Three different atoms in a one-dimensional trap

Atoms A, B and C of masses 1, 2 and 1 move on a continuous line, each in a harmonic trap with ħ = ω = 1. Pairs repel by gδ(x − x′), with g(AB) = 1, g(AC) = 10 and g(BC) = 5. E is the third level of odd parity of the internal motion, without the centre of mass's ½.

Bounds are rounded outwards (lower ones down, upper ones up). Gaps come from the printed numbers.

In mass-scaled coordinates this is a plane oscillator, where a pair of reduced mass μ makes a δ line of strength γ = g√μ: 1√(2/3) = 0.81650 for AB, 10√(1/2) = 7.0711 for AC and 5√(2/3) = 4.0825 for BC. Each ordering fills a wedge of angle φ, with cos²φ = (2/3) × (1/2)/1² = 1/3 (54.736°) for BAC, cos²φ = (2/3) × (2/3)/2² = 1/9 (70.529°) for ABC and cos²φ = (1/2) × (2/3)/1² = 1/3 (54.736°) for ACB. Free levels are 2, 2, 4, 4, 4, 4, 6, 6, …, and hard cores on all three pairs give 1 + 180°/54.736° in ACB, so 4 ≤ E ≤ 4.289.

Weinstein weakens each line by letting it act on only n Hermite modes. With G their free resolvent, each negative eigenvalue of 1/γ + G(ε) is a level lifted above ε. One mode for each line lifts this level by less than 0.01.

Rayleigh–Ritz with polynomials in each wedge's polar coordinates gives upper bounds. Gaps are relative to the shift from 4, about 0.0883.
n | trial functions | lower | upper | gap | time
1 | hard cores | 4.00 | 4.29 | 328% | 70 ms
2 | 18 | 4.08 | 4.24 | 181% | 70 ms
4 | 60 | 4.088267 | 4.088358 | 0.10% | 90 ms
8 | 126 | 4.0883152 | 4.0883204 | 0.0059% | 0.13 s
16 | 270 | 4.08831960 | 4.08832025 | 0.00074% | 0.28 s
So 4.08831960 ≤ E ≤ 4.08832025. Eight modes give 4.072 without AB (whose trial ⟨V⟩ is 0.015), 4.055 without AC (whose trial ⟨V⟩ is 0.014) and 4.018 without BC (whose trial ⟨V⟩ is 0.046).

The same methods enclose the other low levels of this symmetry.
level | free | bounds (lower at n = 8) | all cores hard
lowest | 2 | [2.723273, 2.723326] | 1 + 180°/70.529° ≈ 3.552 in ABC
second | 2 | [3.613719, 3.613804] | 1 + 180°/54.736° ≈ 4.289 in BAC
fourth | 4 | [4.65908, 4.65925] | 3 + 180°/70.529° ≈ 5.552 in ABC
fifth | 4 | [5.301951, 5.301959] | 1 + 360°/70.529° ≈ 6.104 in ABC
sixth | 4 | [5.54213, 5.54252] | 3 + 180°/54.736° ≈ 6.289 in BAC

Scaling all couplings:
g(AB), g(AC), g(BC) | lower at n = 16 | upper
0.1, 1, 0.5 | 4.0096315 | 4.0096316
0.5, 5, 2.5 | 4.0469572 | 4.0469574
2, 20, 10 | 4.1472719 | 4.1472734
10, 100, 50 | 4.2512336 | 4.2512356